Raising a lower bound with batches of operators: 8 electrons in 6 orbitals of the molecule CH₄ClN (SMILES NCCl) with the three bonds at N each 24° out of plane

The molecule CH₄ClN (SMILES NCCl), with the three bonds at N each 24° out of plane. Bond lengths in Å: C–Cl 1.86; C–H6 1.09. We keep 8 electrons in 6 delocalized RHF/6-31G* orbitals, named by their main parts, and freeze the other 26. Filled in the mean field: 1 = s(Cl) + σ(C–Cl), 2 = s(Cl) − σ(C–H6), 3 = s(Cl) + σ(C–H6) − σ(C–Cl), 4 = p(Cl). Empty: 5 = σ*(C–Cl), 6 = σ*(C–H6).

Let a_p and b_p remove an up and a down electron from orbital p, and E_pq = a_p†a_q + b_p†b_q. Then H = Σ h_pq E_pq + ½ Σ (pq|rs) (E_pq E_rs − δ_qr E_ps) is defined by these rounded integrals, with h_pq = h_qp and (pq|rs) = (qp|rs) = (rs|pq). Any others are set to zero. That can drop small repulsion integrals, apart from their mean field, which we add to h. With that and the rounding, this H is only a model of the active space. Energies are in millihartree.
h11 = −3960, h22 = −3187, h33 = −3256, h44 = −3195, h55 = −2823, h66 = −2110, h12 = −12, h13 = 142, h14 = −11, h15 = 190, h16 = −11, h23 = −206, h24 = 42, h25 = 141, h26 = 197, h34 = −18, h35 = −125, h36 = −36, h45 = 49, h56 = −35
(11|11) = 554, (11|22) = 324, (11|33) = 453, (11|44) = 504, (11|55) = 427, (11|66) = 270, (22|22) = 593, (22|33) = 382, (22|44) = 284, (22|55) = 431, (22|66) = 579, (33|33) = 441, (33|44) = 399, (33|55) = 436, (33|66) = 354, (44|44) = 513, (44|55) = 363, (44|66) = 235, (55|55) = 520, (55|66) = 419, (66|66) = 634
(12|12) = 41, (13|13) = 90, (14|14) = 101, (15|15) = 53, (23|23) = 81, (24|24) = 15, (25|25) = 40, (26|26) = 125, (34|34) = 24, (35|35) = 97, (36|36) = 36, (45|45) = 16, (56|56) = 24
(11|12) = 30, (11|13) = −22, (11|15) = −63, (11|23) = 80, (11|24) = −23, (11|25) = −10, (11|26) = −31, (11|34) = 13, (11|35) = 71, (11|36) = 11, (11|45) = −12, (22|12) = −69, (22|13) = −33, (22|15) = 22, (22|16) = 11, (22|23) = −94, (22|24) = 30, (22|25) = −44, (22|26) = −24, (22|34) = −23, (22|35) = −73, (22|36) = −11, (22|56) = 24, (33|13) = −24, (33|15) = −11, (33|23) = 35, (33|25) = −14, (33|26) = −37, (33|35) = 11, (33|36) = 17, (44|12) = 44, (44|13) = 10, (44|15) = −53, (44|23) = 73, (44|24) = −25, (44|26) = −19, (44|34) = 16, (44|35) = 73, (44|45) = −14, (55|12) = −36, (55|13) = −70, (55|16) = 15, (55|23) = 12, (55|25) = −53, (55|26) = −88, (55|35) = −59, (55|36) = 37, (66|12) = −77, (66|13) = −44, (66|15) = 26, (66|23) = −120, (66|24) = 37, (66|25) = −36, (66|34) = −25, (66|35) = −104, (66|36) = −14, (66|45) = 13, (66|56) = 11
(12|13) = 42, (12|14) = −11, (12|23) = 34, (12|24) = −11, (12|25) = 26, (12|26) = 11, (12|35) = 45, (13|15) = 27, (13|23) = 14, (13|25) = 30, (13|26) = 21, (13|35) = 40, (14|24) = 23, (14|34) = 15, (14|45) = −22, (15|25) = −10, (15|26) = −14, (15|35) = −34, (16|26) = −17, (23|24) = −21, (23|26) = −18, (23|34) = 12, (23|35) = 49, (24|35) = −15, (25|26) = 28, (25|35) = 30, (25|56) = −17, (26|35) = 29, (26|36) = −56, (26|46) = 15, (34|35) = 11, (35|36) = −15, (35|45) = −10, (36|56) = −18

E₀ is the lowest energy of this finite-basis H for 8 electrons with total spin 0. ⟨H⟩ is linear in the moments γ_pq = ⟨E_pq⟩ and Γ(pq|rs) = ⟨E_pq E_rs⟩ − δ_qr γ_ps, the spin-free one- and two-electron reduced density matrices (RDMs). As H is real, we can take the state to be real, with γ_pq = γ_qp and Γ(pq|rs) = Γ(rs|pq) = Γ(qp|sr). Minimizing ⟨H⟩ over all values of the moments that meet a chosen set of necessary conditions is a semidefinite program, and gives a lower bound (the variational 2-RDM method, or bootstrap).

Our operators are the excitations E_pq, the triplet excitations M_pq = √6 b_p†a_q, the singlet pairs S_pq = b_q a_p + b_p a_q, the triplet pairs T_pq = √6 a_q a_p, the hole pairs S† and T†, and c_p = √2 a_p and c†. The square roots only clear fractions. Averaging a state over all directions of its spin leaves γ and Γ unchanged, so we always do so, for trial states too. Then γ and Γ determine the averages of our operators' products, through ⟨a_p†a_q⟩ = γ_pq/2, ⟨a_p†b_r†b_s a_q⟩ = [2Γ(pq|rs) + Γ(ps|rq)]/6 and ⟨a_p†a_r†a_s a_q⟩ = [Γ(pq|rs) − Γ(ps|rq)]/6, and the same with a and b exchanged.

The N-representability conditions that we impose are:
- Sum rules, two for the number of electrons and one for the total spin: Σ γ_pp = 8, Σ_r Γ(pq|rr) = 7γ_pq and Σ_r Γ(pr|rq) = −2γ_pq.
- The square O†O has ⟨O†O⟩ ≥ 0 for every real combination O of the operators in a chosen basis, so that their moment matrix ⟨A†B⟩ is positive semidefinite. It has a block for each type of operator, and the constant 1 counts as type E. Complete blocks give the P (S, T), Q (S†, T†) and G (E, M) conditions.

For a cubic operator O, the three-body terms cancel in the anticommutator {O†, O} = O†O + OO†, which we take as its square. So ⟨{O†, O}⟩ ≥ 0 is one more condition on the same moments (Erdahl). Cubic operators in the basis get blocks of their own, with entries ⟨{A†, B}⟩. The blocks Ec and Ma hold the products E_pq c_r (spin 1/2) and M_pq a_r (spin 3/2), and if complete they give the T2 condition. Sc and Ta hold S_pq c_r (spin 1/2) and T_pq a_r (spin 3/2), and give T1. Not all are independent, as S_pq c_r + S_qr c_p + S_rp c_q = 0.

This H is small enough to diagonalize, so we do that first. To make a trial state, we take the main kets of the exact lowest state, and optimize and round their amplitudes. This trial state, which we don't normalize, gives an upper bound. In its kets, pq creates the singlet pair a_p†b_q† + a_q†b_p†, and pp creates a_p†b_p†.
ψ = 1000|11 22 33 44⟩ − 89|11 22 44 55⟩ − 68|11 33 44 66⟩ − 35|11 23 44 66⟩ − 26|13 22 44 55⟩ + 25|11 23 44 55⟩ − 24|11 33 44 55⟩ − 22|11 22 44 66⟩ − 21|22 33 44 55⟩ − 18|11 33 44 56⟩ − 16|11 22 35 44⟩ − 12|11 26 35 44⟩ − 11|11 22 33 55⟩ + 11|11 22 44 56⟩ − 9|11 22 34 55⟩ + 9|11 24 33 66⟩ + 9|11 44 55 66⟩ − 8|12 33 44 66⟩ − 7|12 33 44 55⟩ + 6|15 26 33 44⟩ − 4|11 25 33 44⟩ − 4|11 26 44 55⟩ + 3|11 23 44 56⟩ + 3|11 26 33 44⟩ − 2|11 22 34 66⟩ + 2|12 44 55 66⟩ + 2|13 22 44 66⟩ + 2|13 44 55 66⟩ + |11 22 45 66⟩ + |11 23 45 66⟩ − |11 24 55 66⟩ − |11 26 33 55⟩ + |11 33 45 66⟩ + |11 34 55 66⟩ + |11 35 44 66⟩ + |11 36 44 55⟩ + |14 22 33 55⟩ − |14 22 33 66⟩ + |15 22 44 66⟩ − |16 22 33 44⟩ + |16 22 44 55⟩ + |22 36 44 55⟩ + |23 44 55 66⟩ − |26 33 44 55⟩ + |33 44 55 66⟩
Its energy is U ≈ −16446.354, and its correlation energy, counted from its first ket, is 31. The orbitals hold 2.00, 1.98, 1.98, 2.00, 0.03 and 0.02 electrons, each rounded separately. By the gap we mean U minus the lower bound, and by a gain or loss a rise or fall of the lower bound. We also use E₀ to judge our progress and decide when to stop.

We start with every linear and quadratic operator in the basis. The bound is then −16447.579.

For a large molecule, one solve for each operator is too slow, so here we add batches of up to 6. A candidate is an operator or small group that would give its block a negative eigenvalue at the minimizer, and its square is that of the lowest eigenvector. In each round we shortlist up to 80 candidates, by cheap estimates that use ψ. Choices are made before rounding, and ties or very near ties are broken arbitrarily. Gains, losses and computed bounds follow from the rounded gaps, so a very small gain or loss shows as zero. Moments, matrix entries, weights and other diagnostics are each rounded from unrounded values, so they can disagree in the last digits, or show as zero when small. Numbers are computed in floating point unless they are called proved. Proved bounds are rounded outwards, and the windows between them come from the printed numbers, as do percentages. By the minimizer we mean the optimal moments, taken near their analytic centre if they aren't unique.

If a square averages to −v at the minimizer, forcing it up to zero should raise the bound by about kv²/2, where k is its stiffness. A new operator often gains more than that, since it allows other squares too. One extra solve gives the stiffness of every square: 1/k = gᵀ(∇²Φ)⁻¹g, where g is the gradient of that average with respect to the independent moments, and Φ = −μ Σ log det is the interior-point solver's barrier, summed over the blocks and scalar inequalities, at the central path's point with μ = gap/200.

Candidates can overlap, if they push the minimizer the same way. With C_ij = g_iᵀ(∇²Φ)⁻¹g_j, the overlap of two is C_ij/√(C_ii C_jj), and a batch's joint estimate is the maximum of w·v − wᵀCw/2 over weights w ≥ 0. We fill batches in several ways: by violation per operator, by estimate per operator, by whatever adds most to the joint estimate per operator, and by estimate within each of the two most promising blocks, if that gives a full batch that is new. To offset the factors √6, we divide the violations in blocks Ma and Ta by 1.5 before comparing them. We then solve again for each batch and keep the best. The gains of single candidates and pairs are shown only for comparison, and the pairs are mostly those with the lowest and highest overlaps.

The dual solution is a certificate: it writes ⟨H⟩ as the bound plus nonnegative terms, such as weighted squares. A term's slack is its value in ψ, so the slacks add up to the gap and show where the bound, or ψ, falls short. In a tight certificate, an operator's square can therefore have a large weight only if the operator nearly annihilates ψ. A certificate's split into squares isn't unique, so squares that we quote in different places can come from different splits.

Round 1. The gap is 1.225.
Slack in each block or other part of the certificate, leaving out any that rounds to zero: E 0.68, M 0.23, S 0.04, S† 0.16, T† 0.12.
Terms with most slack, taking at most one from each block: the square of E66 + 0.83 E22 − 0.8 E23 − 1.74 + … with weight 121 has 0.36; the square of M22 + 0.67 M13 + 0.65 M66 − 0.45 M55 + … with weight 34 has 0.14.
The off-diagonal moments that lower the minimizer's energy most, relative to ψ, are Γ(25|25) = −0.061 (−0.047 in ψ; coefficient 40 in ⟨H⟩, counting every term with this moment), Γ(26|36) = 0.073 (0.069 in ψ; coefficient −112 in ⟨H⟩) and Γ(26|26) = −0.1384 (−0.1349 in ψ; coefficient 125 in ⟨H⟩).
The candidates in any of the batches:
add | lowest eigenvector of the enlarged matrix | eigenvalue −v | eigenvector's square in ψ | k | kv²/2 | gain
M23a6, M32a6, M33a5 | 0.8 M32a6 − 0.5 M33a5 + 0.3 M23a6 | −0.0023 | 0.0021 | 36000 | 0.10 | 0.099
M52a6, M53a5, M62a5 | 0.9 M53a5 − 0.3 M52a6 − 0.2 M62a5 | −0.0026 | 0.0012 | 42000 | 0.14 | 0.155
S22c6, S23c5, S25c3, S33c6 | 0.8 S22c6 − 0.4 S23c5 − 0.3 S33c6 + 0.3 S25c3 | −0.0037 | 0.0023 | 18000 | 0.12 | 0.138
S22c6, S23c5, S33c6 | 0.8 S22c6 − 0.5 S23c5 − 0.3 S33c6 | −0.0031 | 0.0019 | 16000 | 0.077 | 0.085
S25c6, S55c3 | S25c6 + 0.2 S55c3 | −0.0011 | 0.00079 | 41000 | 0.025 | 0.033
S55c3, S56c2, S66c3 | S56c2 + 0.2 S66c3 − 0.2 S55c3 | −0.0021 | 0.0014 | 22000 | 0.049 | 0.051
Some pairs of them:
one | other | overlap | gain from both
M23a6, M32a6, M33a5 | S22c6, S23c5, S25c3, S33c6 | 0.83 | 0.138
M23a6, M32a6, M33a5 | S22c6, S23c5, S33c6 | 0.77 | 0.101
S22c6, S23c5, S33c6 | S25c6, S55c3 | −0.21 | 0.172
The batches:
filled by | candidates | sum of estimates | joint estimate | gain
most violated | S22c6, S23c5, S33c6; S55c3, S56c2, S66c3 | 0.126 | 0.10 | 0.110
highest estimates | M52a6, M53a5, M62a5; M23a6, M32a6, M33a5 | 0.24 | 0.20 | 0.201
best joint estimate | M52a6, M53a5, M62a5; S22c6, S23c5, S33c6 | 0.217 | 0.22 | 0.211
block Sc only | S22c6, S23c5, S25c3, S33c6; S25c6, S55c3 | 0.145 | 0.16 | 0.211
We keep M52a6, M53a5, M62a5, S22c6, S23c5 and S33c6. Since M62a5 takes an electron from the nearly empty σ*(C–Cl), and its adjoint puts an electron into the nearly full s(Cl) − σ(C–H6), both nearly annihilate ψ, and its square averages to only 0.10 there. The new certificate has M62a5 in the square of M53a5 − 0.45 M52a6 − 0.17 M62a5, with weight 78, and its cross terms with M62a5 supply 26 of the coefficient 58 of Γ(26|53) in ⟨H⟩.

Round 2. The gap is 1.014.
The candidates in any of the batches:
add | eigenvector | −v | in ψ | k | kv²/2 | gain
M22a3 | 0.7 M53a5 + 0.6 M22a3 − 0.4 M52a6 − 0.05 M62a5 | −0.0013 | 0.0015 | 33000 | 0.028 | 0.049
M22a3, M53a6 | 0.7 M52a6 − 0.5 M22a3 − 0.5 M53a5 − 0.2 M53a6 + … | −0.0020 | 0.0015 | 38000 | 0.076 | 0.092
M32a6, M33a5, M33a6, M65a6 | 0.7 M65a6 − 0.6 M32a6 + 0.2 M33a5 + 0.2 M33a6 + … | −0.0033 | 0.00071 | 22000 | 0.12 | 0.109
M52a3 | 0.9 M53a5 − 0.4 M52a6 − 0.2 M62a5 − 0.006 M52a3 | −0.00020 | 0.0011 | 290000 | 0.006 | 0.012
M62a6 | 0.9 M62a6 − 0.4 M52a6 + 0.3 M53a5 + … | −0.0015 | 0.00055 | 24000 | 0.027 | 0.034
S12c5 | 0.8 S22c6 − 0.5 S23c5 − 0.3 S33c6 + 0.1 S12c5 | −0.00055 | 0.0013 | 200000 | 0.030 | 0.021
S25c1 | 0.8 S22c6 − 0.5 S23c5 − 0.3 S33c6 − 0.1 S25c1 | −0.00036 | 0.0016 | 240000 | 0.016 | 0.013
S25c3 | 0.8 S22c6 + 0.4 S25c3 − 0.3 S23c5 − 0.3 S33c6 | −0.00067 | 0.0023 | 79000 | 0.018 | 0.022
S25c6, S35c6 | 0.8 S25c6 − 0.5 S35c6 − 0.2 S23c5 + 0.2 S22c6 + … | −0.0021 | 0.00044 | 25000 | 0.055 | 0.053
S35c2 | 0.7 S22c6 − 0.6 S23c5 − 0.3 S35c2 − 0.2 S33c6 | −0.00050 | 0.0017 | 150000 | 0.019 | 0.022
S36c2 | 0.9 S36c2 + 0.3 S33c6 − 0.2 S22c6 + 0.1 S23c5 | −0.00078 | 0.0013 | 24000 | 0.007 | 0.008
S36c5 | 0.6 S22c6 + 0.6 S36c5 − 0.4 S23c5 − 0.3 S33c6 | −0.00070 | 0.0015 | 24000 | 0.006 | 0.010
Some pairs of them:
one | other | overlap | gain from both
M22a3 | S12c5 | −0.22 | 0.079
S12c5 | S25c1 | 0.83 | 0.024
S12c5 | S25c6, S35c6 | −0.07 | 0.080
S25c3 | S35c2 | 1.00 | 0.022
The batches:
filled by | candidates | sum of estimates | joint estimate | gain
most violated | S25c6, S35c6; M62a6; M22a3; S36c2; S36c5 | 0.123 | 0.081 | 0.110
highest estimates | M22a3, M53a6; M32a6, M33a5, M33a6, M65a6 | 0.196 | 0.12 | 0.138
best joint estimate | M22a3, M53a6; S12c5; M52a3; S25c6, S35c6 | 0.167 | 0.17 | 0.174
block Sc only | S12c5; S25c6, S35c6; S35c2; S25c3; S25c1 | 0.138 | 0.094 | 0.158
We keep M22a3, M52a3, M53a6, S12c5, S25c6 and S35c6.

Round 3. The gap is 0.840.
Slack by part: E 0.30, M 0.08, S 0.04, S† 0.14, T† 0.09, Ma 0.12, Sc 0.07.
The candidates in any of the batches:
add | eigenvector | −v | in ψ | k | kv²/2 | gain
M25a6 | 0.7 M52a6 − 0.6 M53a5 − 0.3 M22a3 − 0.01 M25a6 + … | −0.00035 | 0.0012 | 270000 | 0.017 | 0.028
M51a6 | 0.7 M52a6 − 0.6 M53a5 − 0.3 M22a3 − 0.08 M51a6 + … | −0.00025 | 0.0010 | 530000 | 0.017 | 0.021
M52a5 | 0.8 M52a5 − 0.4 M52a6 + 0.4 M53a6 + 0.2 M22a3 + … | −0.0010 | 0.0014 | 18000 | 0.009 | 0.009
M54a6 | 0.7 M52a6 − 0.6 M53a5 − 0.4 M22a3 + 0.07 M54a6 + … | −0.00018 | 0.0011 | 550000 | 0.009 | 0.015
M62a6 | 0.9 M62a6 + 0.3 M53a5 − 0.2 M52a6 − 0.07 M53a6 + … | −0.00079 | 0.00058 | 29000 | 0.009 | 0.015
M63a6 | 0.8 M63a6 − 0.6 M53a5 + 0.2 M62a5 + 0.2 M53a6 + … | −0.0011 | 0.0017 | 14000 | 0.008 | 0.019
S13c5 | 0.7 S22c6 − 0.5 S23c5 − 0.3 S33c6 + 0.2 S13c5 + … | −0.00027 | 0.0011 | 430000 | 0.016 | 0.017
S15c3 | 0.8 S22c6 − 0.5 S23c5 − 0.3 S33c6 − 0.1 S15c3 + … | −0.00012 | 0.0011 | 580000 | 0.004 | 0.007
S33c2 | 0.8 S22c6 − 0.5 S23c5 − 0.3 S33c6 + 0.005 S33c2 + … | −0.00016 | 0.0011 | 450000 | 0.006 | 0.008
S56c2, S66c3 | 0.8 S56c2 + 0.5 S35c6 + 0.2 S66c3 − 0.2 S25c6 + … | −0.0011 | 0.0010 | 24000 | 0.015 | 0.026
S66c2 | 0.8 S22c6 − 0.5 S23c5 − 0.3 S33c6 − 0.1 S66c2 + … | −0.00029 | 0.0012 | 180000 | 0.008 | 0.012
Some pairs of them:
one | other | overlap | gain from both
M25a6 | M52a5 | −0.06 | 0.056
M51a6 | M63a6 | −0.15 | 0.039
M63a6 | S56c2, S66c3 | 0.77 | 0.035
S13c5 | S15c3 | 0.78 | 0.018
The batches:
filled by | candidates | sum of estimates | joint estimate | gain
most violated | M63a6; M52a5; S56c2, S66c3; M62a6; S66c2 | 0.049 | 0.029 | 0.055
highest estimates | M25a6; M51a6; S13c5; M52a5; M54a6; M62a6 | 0.077 | 0.059 | 0.179
best joint estimate | M25a6; S13c5; M62a6; M51a6; M52a5; S66c2 | 0.076 | 0.062 | 0.152
block Ma only | M25a6; M51a6; M52a5; M54a6; M62a6; M63a6 | 0.069 | 0.046 | 0.195
block Sc only | S13c5; S56c2, S66c3; S66c2; S33c2; S15c3 | 0.049 | 0.034 | 0.057
We keep M25a6, M51a6, M52a5, M54a6, M62a6 and M63a6.

Round 4. The gap is 0.645.
Terms with most slack: the square of E26 − 0.58 E35 + 0.52 E66 − 1.16 + … with weight 198 has 0.11; the square of M52a6 − 0.6 M53a5 − 0.34 M53a6 − 0.27 M22a3 + … with weight 83 has 0.09.
The candidates in any of the batches:
add | eigenvector | −v | in ψ | k | kv²/2 | gain
M11a2 | 0.7 M52a6 − 0.4 M53a5 − 0.3 M53a6 + 0.2 M11a2 + … | −0.00018 | 0.00060 | 940000 | 0.015 | 0.020
M15a6 | 0.7 M62a6 + 0.5 M53a5 − 0.3 M63a6 − 0.006 M15a6 + … | −0.00017 | 0.00045 | 560000 | 0.008 | 0.013
M31a2 | 0.7 M52a6 − 0.4 M53a5 − 0.3 M22a3 − 0.06 M31a2 + … | −0.00016 | 0.00054 | 1400000 | 0.018 | 0.020
M32a3 | 0.7 M52a6 − 0.3 M53a6 − 0.3 M53a5 + 0.2 M32a3 + … | −0.00018 | 0.00070 | 430000 | 0.007 | 0.016
M32a6 | 0.5 M52a6 − 0.4 M52a5 + 0.4 M63a6 + 0.3 M32a6 + … | −0.00080 | 0.0011 | 23000 | 0.007 | 0.023
M35a6 | 0.7 M52a6 − 0.5 M53a6 − 0.4 M52a5 + 0.019 M35a6 + … | −0.00070 | 0.00062 | 100000 | 0.025 | 0.040
M55a6 | 0.6 M62a6 + 0.4 M55a6 + 0.4 M53a5 − 0.4 M63a6 + … | −0.00036 | 0.00079 | 13000 | 0.001 | 0.002
M65a6 | 0.5 M65a6 + 0.5 M63a6 − 0.5 M62a6 + 0.3 M52a6 + … | −0.00079 | 0.00074 | 11000 | 0.003 | 0.007
S22c1 | 0.9 S25c6 − 0.4 S35c6 − 0.1 S23c5 + 0.004 S22c1 + … | −0.00010 | 0.00026 | 410000 | 0.002 | 0.003
S23c6 | 0.7 S25c6 + 0.5 S22c6 − 0.4 S23c6 − 0.3 S35c6 + … | −0.00071 | 0.00054 | 29000 | 0.007 | 0.009
S26c3 | 0.6 S22c6 + 0.6 S25c6 + 0.4 S26c3 − 0.4 S35c6 + … | −0.00044 | 0.00052 | 39000 | 0.004 | 0.005
S36c2 | 0.9 S25c6 + 0.4 S36c2 − 0.3 S35c6 − 0.1 S23c5 + … | −0.00020 | 0.00047 | 130000 | 0.003 | 0.005
S55c3 | S25c6 − 0.2 S35c6 − 0.2 S22c6 + 0.08 S55c3 + … | −0.000093 | 0.00035 | 230000 | 0.001 | 0.002
S66c1 | 0.9 S25c6 − 0.4 S35c6 − 0.1 S23c5 − 0.04 S66c1 + … | −0.00014 | 0.00022 | 350000 | 0.003 | 0.005
Some pairs of them:
one | other | overlap | gain from both
M32a6 | M35a6 | 0.18 | 0.057
M65a6 | S23c6 | −0.25 | 0.021
S22c1 | S66c1 | 0.95 | 0.005
S23c6 | S26c3 | 0.82 | 0.011
The batches:
filled by | candidates | sum of estimates | joint estimate | gain
most violated | S23c6; M32a6; M65a6; M35a6; S26c3; M55a6 | 0.047 | 0.041 | 0.083
highest estimates | M35a6; M31a2; M11a2; M15a6; M32a6; M32a3 | 0.080 | 0.053 | 0.099
best joint estimate | M35a6; M31a2; S23c6; M65a6; S66c1; M32a6 | 0.063 | 0.068 | 0.106
block Sc only | S23c6; S26c3; S66c1; S36c2; S22c1; S55c3 | 0.020 | 0.010 | 0.026
We keep M31a2, M32a6, M35a6, M65a6, S23c6 and S66c1.

Round 5. The gap is 0.539.
The candidates in any of the batches:
add | eigenvector | −v | in ψ | k | kv²/2 | gain
M15a6 | 0.5 M62a6 − 0.4 M63a6 − 0.4 M53a6 − 0.007 M15a6 + … | −0.00024 | 0.00050 | 230000 | 0.007 | 0.013
M22a6, M32a5 | 0.7 M32a6 + 0.4 M52a5 + 0.4 M52a6 + 0.3 M22a6 + … | −0.00094 | 0.00048 | 34000 | 0.015 | 0.031
M23a6 | 0.6 M65a6 + 0.5 M52a6 + 0.4 M62a6 + 0.1 M23a6 + … | −0.00019 | 0.00040 | 120000 | 0.002 | 0.005
M32a5 | 0.6 M32a6 − 0.5 M65a6 + 0.4 M52a5 + 0.2 M32a5 + … | −0.00049 | 0.00069 | 42000 | 0.005 | 0.009
M42a5 | 0.8 M52a5 − 0.4 M53a5 + 0.3 M53a6 + 0.09 M42a5 + … | −0.00019 | 0.00062 | 160000 | 0.003 | 0.005
M45a6 | 0.8 M52a6 − 0.5 M53a6 − 0.3 M63a6 − 0.011 M45a6 + … | −0.00056 | 0.00047 | 120000 | 0.019 | 0.038
M55a6 | 0.6 M55a6 + 0.5 M62a6 − 0.3 M52a5 − 0.3 M65a6 + … | −0.00075 | 0.00061 | 15000 | 0.004 | 0.008
M61a6 | 0.6 M63a6 − 0.4 M52a5 + 0.4 M65a6 − 0.3 M61a6 + … | −0.00042 | 0.00044 | 49000 | 0.004 | 0.006
S13c6 | 0.7 S22c6 − 0.4 S23c6 + 0.4 S25c6 + 0.1 S13c6 + … | −0.00024 | 0.00050 | 160000 | 0.005 | 0.007
S33c5 | 0.7 S22c6 − 0.3 S35c6 + 0.3 S25c6 + 0.2 S33c5 + … | −0.00030 | 0.00059 | 89000 | 0.004 | 0.006
S55c6 | 0.7 S22c6 + 0.5 S25c6 − 0.4 S23c6 + 0.011 S55c6 + … | −0.00032 | 0.00027 | 130000 | 0.007 | 0.009
S66c2, S66c3 | 0.8 S22c6 − 0.3 S23c5 − 0.3 S23c6 − 0.3 S66c2 + … | −0.00033 | 0.00075 | 56000 | 0.003 | 0.006
S66c5 | 0.9 S22c6 − 0.3 S23c6 − 0.3 S25c6 − 0.009 S66c5 + … | −0.00026 | 0.00048 | 89000 | 0.003 | 0.004
Some pairs of them:
one | other | overlap | gain from both
M22a6, M32a5 | M23a6 | −0.28 | 0.039
M32a5 | M55a6 | 0.07 | 0.027
S13c6 | S55c6 | 0.61 | 0.017
S33c5 | S66c5 | 0.56 | 0.010
The batches:
filled by | candidates | sum of estimates | joint estimate | gain
most violated | M55a6; M45a6; M32a5; S55c6; S33c5; M61a6 | 0.043 | 0.030 | 0.076
highest estimates | M45a6; M22a6, M32a5; M15a6; S55c6; S13c6 | 0.053 | 0.038 | 0.095
best joint estimate | M45a6; M22a6, M32a5; M23a6; M42a5; M15a6 | 0.046 | 0.044 | 0.104
block Ma only | M45a6; M22a6, M32a5; M15a6; M61a6; M55a6 | 0.049 | 0.036 | 0.106
block Sc only | S55c6; S13c6; S33c5; S66c5; S66c2, S66c3 | 0.022 | 0.009 | 0.040
We keep M15a6, M22a6, M32a5, M45a6, M55a6 and M61a6.

Round 6. The gap is 0.433.
Slack by part: E 0.150, M 0.030, S 0.047, S† 0.060, T† 0.039, Ma 0.092, Sc 0.015.
Terms with most slack: the square of E26 − 0.34 E36 + 0.23 E35 + 0.18 + … with weight 374 has 0.08; the square of M52a6 − 0.45 M53a6 + 0.39 M32a6 + 0.21 M63a6 + … with weight 93 has 0.037; the square of S66 + 0.14 S55 − 0.11 S56 + 0.07 S22 + … with weight 132 has 0.033.
The candidates in any of the batches:
add | eigenvector | −v | in ψ | k | kv²/2 | gain
M11a6 | 0.6 M32a6 + 0.4 M55a6 − 0.3 M65a6 + 0.2 M11a6 + … | −0.00026 | 0.00031 | 200000 | 0.007 | 0.015
M12a5 | 0.7 M55a6 − 0.4 M65a6 + 0.4 M32a6 + 0.08 M12a5 + … | −0.00025 | 0.00037 | 310000 | 0.010 | 0.016
M12a6 | 0.6 M55a6 + 0.5 M32a6 − 0.5 M65a6 − 0.2 M12a6 + … | −0.00024 | 0.00029 | 220000 | 0.006 | 0.014
M23a4 | 0.6 M52a6 − 0.5 M22a3 − 0.3 M53a6 + 0.08 M23a4 + … | −0.00013 | 0.00030 | 660000 | 0.006 | 0.011
M23a6 | 0.5 M32a6 + 0.5 M62a6 − 0.4 M63a6 + 0.2 M23a6 + … | −0.00060 | 0.00067 | 45000 | 0.008 | 0.016
M23a6, M33a6 | 0.7 M32a6 − 0.4 M63a6 + 0.4 M62a6 − 0.2 M33a6 + … | −0.0010 | 0.00044 | 44000 | 0.022 | 0.040
M32a4 | 0.7 M52a6 + 0.5 M55a6 − 0.4 M53a6 − 0.05 M32a4 + … | −0.00012 | 0.00034 | 630000 | 0.005 | 0.010
M33a6 | 0.7 M32a6 + 0.3 M52a6 − 0.3 M33a6 − 0.3 M63a6 + … | −0.00044 | 0.00038 | 100000 | 0.010 | 0.021
M44a5 | 0.6 M52a5 − 0.4 M55a6 + 0.3 M32a6 + 0.3 M44a5 + … | −0.00015 | 0.00034 | 260000 | 0.003 | 0.008
M64a6 | 0.7 M52a6 + 0.4 M62a6 − 0.4 M53a6 − 0.1 M64a6 + … | −0.000080 | 0.00022 | 270000 | 0.001 | 0.004
S13c6 | 0.8 S22c6 − 0.3 S23c6 + 0.3 S25c6 + 0.08 S13c6 + … | −0.00016 | 0.00054 | 150000 | 0.002 | 0.004
S16c5, S22c5, S26c5, S66c3 | 0.6 S26c5 − 0.5 S25c6 − 0.4 S22c6 − 0.3 S16c5 + … | −0.00041 | 0.00038 | 77000 | 0.006 | 0.016
S55c6 | 0.6 S22c6 + 0.5 S25c6 − 0.4 S35c6 + 0.009 S55c6 + … | −0.00021 | 0.00028 | 170000 | 0.004 | 0.006
S66c5 | 0.9 S22c6 − 0.3 S25c6 − 0.3 S23c6 − 0.008 S66c5 + … | −0.00019 | 0.00046 | 78000 | 0.001 | 0.002
Some pairs of them:
one | other | overlap | gain from both
M11a6 | M33a6 | 0.81 | 0.023
M11a6 | M64a6 | −0.13 | 0.018
M12a5 | M12a6 | 0.72 | 0.020
M12a5 | S55c6 | 0.12 | 0.020
The batches:
filled by | candidates | sum of estimates | joint estimate | gain
most violated | M23a6; M33a6; S55c6; S66c5; M11a6; M12a5 | 0.040 | 0.019 | 0.056
highest estimates | M23a6, M33a6; M12a5; M11a6; M12a6; M23a4 | 0.051 | 0.027 | 0.070
best joint estimate | M23a6, M33a6; M12a5; M32a4; M64a6; M44a5 | 0.041 | 0.033 | 0.068
block Sc only | S55c6; S13c6; S16c5, S22c5, S26c5, S66c3 | 0.012 | 0.008 | 0.020
We keep M11a6, M12a5, M12a6, M23a4, M23a6 and M33a6. Since M23a6 puts an electron into the nearly full s(Cl) − σ(C–H6), and its adjoint puts an electron into the nearly full orbital 3, both nearly annihilate ψ, and its square averages to only 0.083 there. The new certificate has M23a6 in the square of M32a6 + 0.76 M62a6 + 0.62 M55a6 + 0.2 M23a6 + …, with weight 35, and its cross terms with M23a6 supply −32 of the coefficient −36 of Γ(23|26) in ⟨H⟩.

Round 7. The gap is 0.363.
The candidates in any of the batches:
add | eigenvector | −v | in ψ | k | kv²/2 | gain
M12a3 | 0.6 M55a6 − 0.4 M22a3 + 0.4 M12a3 + 0.2 M52a6 + … | −0.000087 | 0.00037 | 260000 | 0.001 | 0.004
M13a5, M22a5, M33a5, M42a5 | 0.4 M22a5 − 0.4 M53a5 − 0.3 M13a5 − 0.3 M12a6 + … | −0.00069 | 0.00053 | 50000 | 0.012 | 0.026
M13a5, M33a5 | 0.4 M13a5 + 0.4 M33a5 + 0.3 M53a5 + 0.3 M12a6 + … | −0.00037 | 0.00036 | 84000 | 0.006 | 0.014
M13a6 | 0.6 M32a6 + 0.4 M65a6 − 0.4 M33a6 + 0.2 M13a6 + … | −0.00019 | 0.00025 | 250000 | 0.005 | 0.010
M22a5, M42a5 | 0.7 M22a5 − 0.4 M53a5 − 0.2 M12a6 − 0.2 M32a5 + … | −0.00037 | 0.00054 | 69000 | 0.005 | 0.010
M42a4 | 0.8 M62a6 + 0.4 M42a4 + 0.3 M52a6 − 0.2 M53a6 + … | −0.00017 | 0.00016 | 270000 | 0.004 | 0.007
M51a2 | 0.8 M32a6 + 0.3 M22a3 + 0.2 M55a6 − 0.007 M51a2 + … | −0.00017 | 0.00027 | 190000 | 0.003 | 0.006
S12c3 | 0.8 S25c6 − 0.5 S35c6 − 0.2 S23c5 − 0.003 S12c3 + … | −0.000019 | 0.00019 | 310000 | <0.001 | 0.000
S13c6 | 0.8 S25c6 − 0.4 S35c6 + 0.4 S22c6 + 0.05 S13c6 + … | −0.000029 | 0.00028 | 160000 | <0.001 | 0.000
S33c5 | 0.8 S25c6 − 0.5 S35c6 + 0.3 S22c6 + 0.08 S33c5 + … | −0.000028 | 0.00024 | 200000 | <0.001 | 0.000
S55c6 | 0.8 S25c6 − 0.5 S35c6 + 0.3 S22c6 + 0.006 S55c6 + … | −0.000038 | 0.00019 | 180000 | <0.001 | 0.000
S66c2, S66c3 | 0.8 S25c6 − 0.4 S35c6 + 0.3 S22c6 − 0.3 S23c5 + … | −0.000078 | 0.00029 | 170000 | 0.001 | 0.000
Some pairs of them:
one | other | overlap | gain from both
M12a3 | M51a2 | −0.15 | 0.011
M42a4 | M51a2 | −0.14 | 0.015
S13c6 | S33c5 | 0.93 | 0.000
S33c5 | S55c6 | 0.92 | 0.000
The batches:
filled by | candidates | sum of estimates | joint estimate | gain
most violated | M13a6; M22a5, M42a5; M13a5, M33a5; M42a4 | 0.020 | 0.014 | 0.041
highest estimates | M13a6; M42a4; M13a5, M22a5, M33a5, M42a5 | 0.021 | 0.018 | 0.041
best joint estimate | M13a6; M42a4; M51a2; M22a5, M42a5; M12a3 | 0.018 | 0.016 | 0.041
block Sc only | S66c2, S66c3; S55c6; S33c5; S13c6; S12c3 | 0.001 | 0.001 | 0.002
We keep M12a3, M13a6, M22a5, M42a4, M42a5 and M51a2.

Round 8. The gap is 0.322.
Slack by part: E 0.104, M 0.020, S 0.028, S† 0.044, T† 0.022, Ma 0.104.
The candidates in any of the batches:
add | eigenvector | −v | in ψ | k | kv²/2 | gain
M12a4 | 0.5 M52a5 + 0.4 M42a4 + 0.4 M62a6 − 0.2 M12a4 + … | −0.000056 | 0.00017 | 910000 | 0.001 | 0.003
M13a5, M21a5 | 0.5 M22a5 + 0.4 M65a6 − 0.3 M13a5 − 0.3 M12a6 + … | −0.00041 | 0.00035 | 120000 | 0.010 | 0.013
M13a5, M21a5, M24a5 | 0.6 M22a5 + 0.3 M65a6 − 0.3 M12a6 − 0.3 M13a5 + … | −0.00051 | 0.00033 | 120000 | 0.016 | 0.021
M23a5 | 0.4 M23a5 + 0.4 M52a5 + 0.4 M32a5 − 0.3 M22a5 + … | −0.00018 | 0.00051 | 110000 | 0.002 | 0.003
M52a4 | 0.7 M22a5 − 0.4 M32a5 − 0.3 M32a6 − 0.007 M52a4 + … | −0.00024 | 0.00037 | 270000 | 0.008 | 0.011
M61a2 | 0.5 M22a5 + 0.5 M65a6 − 0.4 M55a6 − 0.01 M61a2 + … | −0.00023 | 0.00024 | 350000 | 0.009 | 0.013
M62a3 | 0.6 M62a6 + 0.4 M33a6 + 0.3 M22a5 − 0.014 M62a3 + … | −0.00027 | 0.00032 | 130000 | 0.005 | 0.008
M62a4 | 0.6 M32a6 + 0.4 M22a6 + 0.4 M11a6 − 0.005 M62a4 + … | −0.00010 | 0.00032 | 880000 | 0.004 | 0.008
M64a6 | 0.6 M65a6 − 0.3 M52a6 − 0.3 M62a6 + 0.1 M64a6 + … | −0.000075 | 0.00022 | 230000 | 0.001 | 0.002
Some pairs of them:
one | other | overlap | gain from both
M12a4 | M52a4 | −0.05 | 0.014
M13a5, M21a5 | M52a4 | 0.41 | 0.023
M13a5, M21a5, M24a5 | M52a4 | 0.47 | 0.027
M52a4 | M62a3 | 0.05 | 0.018
The batches:
filled by | candidates | sum of estimates | joint estimate | gain
most violated | M62a3; M52a4; M61a2; M13a5, M21a5; M23a5 | 0.034 | 0.020 | 0.057
highest estimates | M61a2; M52a4; M13a5, M21a5, M24a5; M62a3 | 0.038 | 0.023 | 0.048
best joint estimate | M61a2; M52a4; M62a3; M62a4; M12a4; M64a6 | 0.028 | 0.022 | 0.048
We keep M13a5, M21a5, M23a5, M52a4, M61a2 and M62a3.

With 48 operators added, the bound is −16446.619 and the gap is 0.265. We stop here to keep the program small.

To judge what completing one block would gain, we can add up kv²/2 over the negative eigenvectors that it would have at the last minimizer:
block | lowest eigenvalue | Σ kv²/2 | gain
Ec | −0.0019 | 0.35 | 0.216
Ma | −0.0010 | 0.067 | 0.134
Sc | −0.0011 | 0.031 | 0.082
Ta | 0 | 0 | 0.000
Completing every cubic block would leave a gap of 0.048.

The sum-of-squares certificate for the conditions that we chose, rounded to rational numbers and verified in exact arithmetic, proves E₀ ≥ −16446.619. These are some of its main squares:
weight | operator | slack
90 | M52a6 − 0.42 M53a6 + 0.34 M32a6 − 0.33 M22a3 + … | 0.021
85 | M62a6 − 0.3 M63a6 − 0.24 M22a6 + 0.22 M42a4 + … | 0.014
76 | M55a6 + 0.48 M11a6 − 0.37 M65a6 + 0.32 M12a3 + … | 0.023
58 | M22a5 − 0.47 M32a5 − 0.44 M23a5 + 0.43 M23a6 + … | 0.026
30 | M52a5 + 0.65 M65a6 − 0.34 M32a6 + 0.33 M11a6 + … | 0.011
21 | M32a6 + 0.65 M65a6 + 0.3 M32a5 + 0.24 M12a6 + … | 0.007

With the trial state, we have proved −16446.619 ≤ E₀ ≤ −16446.353, a window of 0.266, or 0.86% of ψ's correlation energy. Our earlier diagonalization gave E₀ ≈ −16446.398, so the lower bound is off by 0.221 and the upper by 0.045.